Quantum bond vibrations in a C₁₈H₁₆ skeleton with one six-membered ring and one eight-membered ring

In a Su–Schrieffer–Heeger model without Coulomb terms, 18 π electrons in all, each of spin ½, move on 18 carbon atoms, bonded along 1–2–3–4–5–6–7–8–9–10–11–12–13–14–15–16–9, 5–18–17–8. The one-electron matrix h has −t on each of the 19 bonds, and each t is the coordinate of its own untruncated oscillator, with the potential (t − 1)²/κ and the quantum ω. In units of an unstrained bond's hopping, κ = 1 and ω = 0.1. Enclose the ground energy E, counted from the free oscillators' zero-point energy.

Bounds are rounded outwards (lower ones down, upper ones up), and both terms of a bond's energy are rounded so as to lower it. The tables' gaps come from the printed numbers.

At t = 1, det(x + h) = x²(x − 1)(x + 1)(x² − 2)(x² − 3)(x¹⁰ − 13x⁸ + 59x⁶ − 111x⁴ + 80x² − 14). The occupied Hückel levels are −2.302, −2.020, −1.732, −1.483, −1.414, −1.081, −1.000, −0.502, 0, which before rounding give −23.069. A Lewis structure that doubles 1–2, 3–4, 5–18, 6–7, 8–17, 9–16, 10–11, 12–13, 14–15, at t = 2, gives E ≤ −9·3 = −27.

At any geometry the electrons' energy is at least −tr|X|, with X = h − μ, and tr|X| ≤ tr(A + XA⁻¹X)/2 for every matrix A > 0. That is quadratic in the t's, so H lies above a set of softened harmonic oscillators. For μ = 0 and a diagonal A, each atom adds −A/2. A bond gains −ct², with c the mean of 1/A on its two atoms, and its ground energy is −c/(1 − κc) + (ω/2)(√(1 − κc) − 1).
A = 2.5, as in McClelland's bound, gives E ≥ −18·1.25 − 19(0.6667 + 0.0113) = −35.382. Better, take A = 1.9 on the one atom with one bond, 2.4 on the 14 atoms with two bonds and 2.8 on the three atoms with three bonds:
one bond of type 1–2: c = 215/456, 1 − κc = 241/456, energy −0.8922 − 0.0137
ten bonds of type 2–2: c = 5/12, 1 − κc = 7/12, energy −0.7143 − 0.0119
seven bonds of type 2–3: c = 65/168, 1 − κc = 103/168, energy −0.6311 − 0.0109
one bond of type 3–3: c = 5/14, 1 − κc = 9/14, energy −0.5556 − 0.01
So E ≥ −(1·1.9 + 14·2.4 + 3·2.8)/2 − 1·0.9059 − 10·0.7262 − 7·0.642 − 1·0.5656 = −35.1775.

From above, relaxing the bonds to t = 1 + κp, with p the bond order, moves the levels to −3.62, −3.20, −2.79, −2.41, −2.31, −1.80, −1.69, −1.09, −0.55, at an elastic cost of 8.033. From the unrounded levels, that determinant gives E ≤ −30.898, and mixing in states with one phonon and one electron–hole pair gives E ≤ −30.968 (40 ms). The unrounded levels' HOMO–LUMO gap goes from 0 to 1.099. The tables give upper minus lower bound relative to the upper bound's gain over Hückel, here 7.899. The choice A = |X|, with μ at the Fermi level, makes the inequality exact at one geometry. At the relaxed one its diagonal is 1.81, 2.28, 2.13, 2.13, 2.46, 2.17, 2.17, 2.44, 2.37, 2.09, 2.12, 2.10, 2.12, 2.08, 2.13, 2.00, 2.17, 2.17. The first two rows are worked above, and the last bound is a separate certificate with a full matrix A.
A | E ≥ | gap
a number | −35.382 | 56%
by number of bonds | −35.1775 | 53%
|X| with every t ≈ 1.60 | no bound: A is singular | undefined
|X| at the relaxed geometry | no bound: the oscillators are unstable | undefined
optimized (0.1 s) | −31.328 | 4.6%

The optimized A leaves frequencies of 0.04 to 0.80 times ω. Against the determinant it loses 0.430, 11% of that in the potential's minimum and 89% in zero-point energy, while the phonon admixture gains 0.070. Uncertified:
bonds | relaxed t | mean t in the lower bound
1–2 | 1.93 | 1.92
2–3 | 1.35 | 1.36
3–4 | 1.88 | 1.85
4–5 | 1.35 | 1.37
5–6, 5–18, 7–8, 8–17 | 1.61 | 1.59
6–7, 17–18 | 1.69 | 1.70
8–9 | 1.34 | 1.39
9–10 | 1.26 | 1.53
9–16 | 1.85 | 1.53
10–11 | 1.92 | 1.64
11–12 | 1.28 | 1.57
12–13 | 1.91 | 1.60
13–14 | 1.29 | 1.60
14–15 | 1.90 | 1.57
15–16 | 1.32 | 1.64

one change | range of relaxed t | E ≥, relaxed A | E ≥, optimized A | E ≤ | gap
ω = 0.03 | as above | unstable | −31.058 | −30.920 | 1.8%
ω = 0.3 | as above | unstable | −32.073 | −31.090 | 12%
ω = 0.5 | as above | unstable | −32.758 | −31.196 | 19%
ω = 1 | as above | unstable | −34.292 | −31.411 | 35%
κ = 0.1 | 1.03 to 1.09 | unstable | −23.979 | −23.841 | 18%
κ = 0.2 | 1.06 to 1.18 | unstable | −24.807 | −24.618 | 12%
κ = 0.3 | 1.09 to 1.27 | unstable | −25.623 | −25.399 | 9.6%
κ = 1.2 | 1.30 to 2.13 | unstable | −32.975 | −32.587 | 4.1%
κ = 1.5 | 1.35 to 2.43 | unstable | −35.460 | −35.035 | 3.6%